A correlation in the Ising ferromagnet in a field on a three-dimensional net with coordination 4

The infinite net has sites A, B, C and D in each cell (x,y,z). The bonds are A–C, A–C(0,0,−1), A–D, A–D(0,0,−1), B–C, B–C(0,1,0), B–D(−1,0,0), B–D(−1,0,−1) and their translates, where a bare letter means cell 0. Each site has a spin + or −, and δᵢⱼ is 1 for equal spins and 0 otherwise, while uᵢ is 1 for + and 0 for −. The Boltzmann weight has a factor (3/2)^δᵢⱼ for each bond and (5/2)^uᵢ for each site. Up to a shift of the energy's zero, that is H = −ΣJσᵢσⱼ − hΣσᵢ with βJ = 0.203 and βh = 0.458. Bound ⟨δᵢⱼ⟩ on sites C and C(0,0,1), averaged over the lattice's symmetries, in any periodic Gibbs state.

Bounds are rounded outwards (lower ones down, upper ones up), and the gaps between them come from the printed numbers.

Averaging over lattice symmetries keeps a state Gibbs. In a Gibbs state any finite set of free sites has Boltzmann probabilities given its boundary (the Dobrushin–Lanford–Ruelle equations), but the boundary's distribution is unknown. So any quantity's average lies between its least and greatest conditional mean, and terms that average to zero by symmetry may be added to it first. The tables give these conditional means, with one boundary state for each distinct row of means, and in each ⟨X⟩ is the wanted average.

Let site 0 = A be free, with the boundary 1 = C, 2 = C(0,0,−1), 3 = D, 4 = D(0,0,−1). Take X = δ₁₂.
boundary | odds +:− | X
++++ | 405:32 | 1
+−++ | 45:8 | 0
X is least at +−++, so ⟨X⟩ ≥ 0. X is greatest at ++++, so ⟨X⟩ ≤ 1.

Let sites 0 = C(0,0,−1) and 1 = A be free, with the boundary 2 = A(0,0,−1), 3 = B(0,0,−1), 4 = B(0,−1,−1), 5 = C, 6 = D, 7 = D(0,0,−1). Take X = δ₀₅, Y = u₀ and V = u₅. By symmetry ⟨Y⟩ = ⟨V⟩.
boundary | odds ++:+−:−+:−− | X | Y | V | X + (1/4)(Y − V) | X + (2/3)(Y − V)
++++++ | 18225:1440:1440:256 | 0.9206 | 0.9206 | 1 | 0.901 | 0.8677
+++++− | 2025:360:160:64 | 0.914 | 0.914 | 1 | 0.893 | 0.857
++++−− | 2025:810:160:144 | 0.9032 | 0.9032 | 1 | 0.879 | 0.839
+++−++ | 2025:360:160:64 | 0.0859 | 0.9141 | 0 | 0.314 | 0.695
+++−+− | 2025:810:160:144 | 0.097 | 0.903 | 0 | 0.323 | 0.699
+++−−− | 4050:3645:320:648 | 0.112 | 0.888 | 0 | 0.334 | 0.704
++−+++ | 2025:160:360:64 | 0.8375 | 0.8375 | 1 | 0.797 | 0.729
++−++− | 225:40:40:16 | 265/321 | 265/321 | 1 | 0.782 | 0.709
++−+−− | 225:90:40:36 | 315/391 | 315/391 | 1 | 0.757 | 0.676
++−−++ | 225:40:40:16 | 56/321 | 265/321 | 0 | 0.381 | 0.725
++−−+− | 225:90:40:36 | 76/391 | 315/391 | 0 | 0.396 | 0.731
++−−−− | 450:405:80:162 | 0.2206 | 0.7794 | 0 | 0.415 | 0.740
+−−+++ | 2025:160:810:144 | 0.696 | 0.696 | 1 | 0.620 | 0.493
+−−++− | 225:40:90:36 | 265/391 | 265/391 | 1 | 0.597 | 0.463
+−−+−− | 25:10:10:9 | 35/54 | 35/54 | 1 | 0.560 | 0.414
+−−−++ | 225:40:90:36 | 126/391 | 265/391 | 0 | 0.492 | 0.774
+−−−+− | 25:10:10:9 | 19/54 | 35/54 | 0 | 0.514 | 0.784
+−−−−− | 100:90:40:81 | 121/311 | 190/311 | 0 | 0.542 | 0.796
−−−+++ | 4050:320:3645:648 | 0.5044 | 0.5044 | 1 | 0.381 | 0.174
−−−++− | 450:80:405:162 | 0.4831 | 0.4831 | 1 | 0.354 | 0.139
−−−+−− | 100:40:90:81 | 140/311 | 140/311 | 1 | 389/1244 | 0.084
−−−−++ | 450:80:405:162 | 0.517 | 0.483 | 0 | 0.638 | 0.839
−−−−+− | 100:40:90:81 | 171/311 | 140/311 | 0 | 0.662 | 0.850
−−−−−− | 400:360:360:729 | 0.589 | 0.411 | 0 | 0.692 | 0.863
X + (1/4)(Y − V) is least at −−−+−−, so ⟨X⟩ ≥ 389/1244. X + (2/3)(Y − V) is greatest at ++++++, so ⟨X⟩ ≤ 0.8677.

Using every such identity gives a linear program for the boundary states' probabilities. Each row below adds one set of free sites, which replaces any that it contains. Gaps are relative to |⟨δᵢⱼ⟩ − 1/2|, the distance from random states, which is 0.302 at the last row's midpoint.
region added | unknowns | ⟨δᵢⱼ⟩ ≥ | ⟨δᵢⱼ⟩ ≤ | gap | time
each single site | 19 | 0.731 | 1.000 | 89% | 0.02 s
B, C | 34 | 0.748 | 1.000 | 83% | 0.02 s
C(0,0,−1), A | 72 | 0.788 | 0.830 | 14% | 0.04 s
D(0,0,−1), A | 108 | 0.788 | 0.830 | 14% | 0.06 s
A, C, A(0,0,1) | 120 | 0.790 | 0.827 | 12% | 0.06 s
A, D, A(0,0,1) | 156 | 0.791 | 0.827 | 12% | 0.08 s
A, C, D, A(0,0,1) | 132 | 0.794 | 0.827 | 11% | 0.06 s
A, D, B(1,0,0), A(0,0,1), B(1,0,1) | 308 | 0.7985 | 0.8076 | 3.0% | 0.3 s
A, C, D, B(1,0,0), A(0,0,1), B(1,0,1) | 336 | 0.7988 | 0.8075 | 2.9% | 0.5 s
A, C, D, A(0,0,1), C(0,0,1), D(0,0,1), A(0,0,2) | 1,008 | 0.7992 | 0.8054 | 2.1% | 6 s

In row 7, the range is [0.103, 0.913] from one region and its own symmetries alone, [0.773, 0.850] with identities between single sites and [0.793, 0.827] with those between pairs. With the weight (3/2)^(δᵢⱼ) changed to w^(δᵢⱼ), row 7 gives [0.631, 0.663] at w = 8/7, [0.677, 0.717] at w = 5/4, [0.929, 0.940] at w = 2 and [0.987, 0.989] at w = 3.